A ground-state bootstrap for a spin-½ chain with XZX, XZ and X terms

Each site n ∈ ℤ has a spin ½, with Pauli matrices Xₙ, Yₙ, Zₙ, and

H = Σₙ [XₙZₙ₊₁Xₙ₊₂ − XₙZₙ₊₁ + 1.5 Xₙ].

Without a trial state, bound ⟨XₙZₙ₊₁Xₙ₊₂⟩ and the energy per site, e, in every translation-invariant ground state.

Bounds are rounded outwards (lower ones down, upper ones up). Widths and percentages come from the printed bounds.

A ground state is stationary and no local operator A can lower its energy, so ⟨[H, A]⟩ = 0 and ⟨A†[H, A]⟩ ≥ 0. Here

[H, Xₙ] = 2i(−Xₙ₋₁Yₙ + Xₙ₋₁YₙXₙ₊₁),
[H, Yₙ] = 2i(1.5Zₙ + Xₙ₋₁Xₙ − ZₙZₙ₊₁ + Xₙ₋₂Zₙ₋₁Zₙ − Xₙ₋₁XₙXₙ₊₁ + ZₙZₙ₊₁Xₙ₊₂),
[H, Zₙ] = 2i(−1.5Yₙ + YₙZₙ₊₁ − Xₙ₋₂Zₙ₋₁Yₙ − YₙZₙ₊₁Xₙ₊₂).

A semidefinite program over locally translation-invariant density matrices on four spins gives only ⟨XₙZₙ₊₁Xₙ₊₂⟩ ≥ −1. Each line adds one equation, or the real part of one inequality, rescaled and with its strings translated to the origin. It was picked for its gain and brevity, from up to 12 violated ones tried at that step. Its value at the previous optimum and the program's new bound follow. Any last steps that gained almost nothing are left out.
- A = X₁Y₂X₃: ⟨2X₁ − 2X₁X₂ − 3X₁Z₂X₃ + 2X₁Y₂Y₃X₄⟩ = 0 (was 5.00), and now ⟨XₙZₙ₊₁Xₙ₊₂⟩ ≥ −0.639.
- A = Y₁X₂: ⟨2X₁X₂ − 3Z₁X₂ − 2X₁X₂X₃ − 2X₁Z₂Z₃X₄⟩ = 0 (was 0.45), and now ⟨XₙZₙ₊₁Xₙ₊₂⟩ ≥ −0.635.

Starting afresh from ⟨XₙZₙ₊₁Xₙ₊₂⟩ ≤ 1:
- A = 2Y₂ − iZ₂ − iX₁X₂: ⟨9X₁ − 8Z₁ − 2X₁X₂ − 17X₁Z₂ + 8Z₁X₂ − 10X₁Y₂Y₃ + 32X₁Z₂X₃ + 2X₁Z₂Z₃ − 2X₁Z₂Z₃X₄⟩ ≤ −20 (was 32.00), and now ⟨XₙZₙ₊₁Xₙ₊₂⟩ ≤ −0.084.
- A = X₁ + 2iY₁X₂ + 2Z₁X₂: ⟨8X₁ − 2X₁X₂ + 3X₁Z₂ − 3Z₁X₂ + 4X₁X₃ + 2X₁X₂X₃ + 13X₁Z₂X₃ − 2X₁Z₂Z₃X₄⟩ ≤ −12 (was 0.26), and now ⟨XₙZₙ₊₁Xₙ₊₂⟩ ≤ −0.348.
- A = X₁Y₂X₃: ⟨2X₁ − 2X₁X₂ − 3X₁Z₂X₃ + 2X₁Y₂Y₃X₄⟩ = 0 (was −2.45), and now ⟨XₙZₙ₊₁Xₙ₊₂⟩ ≤ −0.469.
- A = X₂ + 2iX₁Y₂ + 2X₁Z₂: ⟨10X₁ − 8Z₁ − 2X₁X₂ − 24X₁Z₂ + 8Z₁X₂ + 2X₁Y₂Y₃ + 5X₁Z₂X₃ + 2X₁Z₂Z₃ − 2X₁Z₂Z₃X₄⟩ ≤ −16 (was −10.44), and now ⟨XₙZₙ₊₁Xₙ₊₂⟩ ≤ −0.500.

Starting afresh from e ≤ 1.501:
- A = 3Y₁Y₂ − iZ₁Y₂: ⟨30X₁ + 9X₁X₂ − 13X₁Z₂ − 6X₁X₂Z₃ + 21X₁Z₂X₃ + 6X₁X₂Z₃X₄⟩ ≤ −9 (was 39.00), and now e ≤ 0.157.
- A = X₂ + 2iX₁Y₂ + 2X₁Z₂: ⟨10X₁ − 8Z₁ − 2X₁X₂ − 24X₁Z₂ + 8Z₁X₂ + 2X₁Y₂Y₃ + 5X₁Z₂X₃ + 2X₁Z₂Z₃ − 2X₁Z₂Z₃X₄⟩ ≤ −16 (was 12.70), and now e ≤ −0.428.
- A = Y₁X₂ − iZ₁X₂: ⟨3X₁ + X₁Z₂ + 3X₁Z₂X₃⟩ ≤ −3 (was 0.62), and now e ≤ −1.621.

The state may be averaged over complex conjugation and over the Pauli strings that commute with H, which settles many equations. With the remaining ones that fit the window (for single strings A within it), and the inequalities of all A on k adjacent spins, the bounds are as follows. Widths are those of e, relative to the estimate |e| ≈ 2.31086 from the trial state below.

spins | k | equations | ⟨XₙZₙ₊₁Xₙ₊₂⟩ | e | width / |e| | time
3 | 1 | 1 | −1 to 0.028 | −2.325 to 0.296 | 113% | 0.08 s
4 | 2 | 6 | −0.635 to −0.549 | −2.312 to −2.054 | 11% | 0.2 s
5 | 3 | 28 | −0.63415 to −0.63411 | −2.31088 to −2.31081 | 0.0030% | 3 s

A matrix-product state of bond dimension 8 has ⟨XₙZₙ₊₁Xₙ₊₂⟩ = −0.63412 and proves e ≤ −2.31086. On five spins:

conditions | ⟨XₙZₙ₊₁Xₙ₊₂⟩
equations only | −0.63415 to 0.640
equations, k = 1 | −0.63415 to −0.175
equations, k = 2 | −0.63415 to −0.573
equations, k = 3 | −0.63415 to −0.63411
e ≤ −2.31086 only | −0.6362 to −0.6320
equations, k = 3, e ≤ −2.31086 | −0.63413 to −0.63411

Without a trial state, the best bounds are −0.63415 ≤ ⟨XₙZₙ₊₁Xₙ₊₂⟩ ≤ −0.63411 and −2.31088 ≤ e ≤ −2.31081. They come from the first table's row for five spins. The programs' certificates are not printed.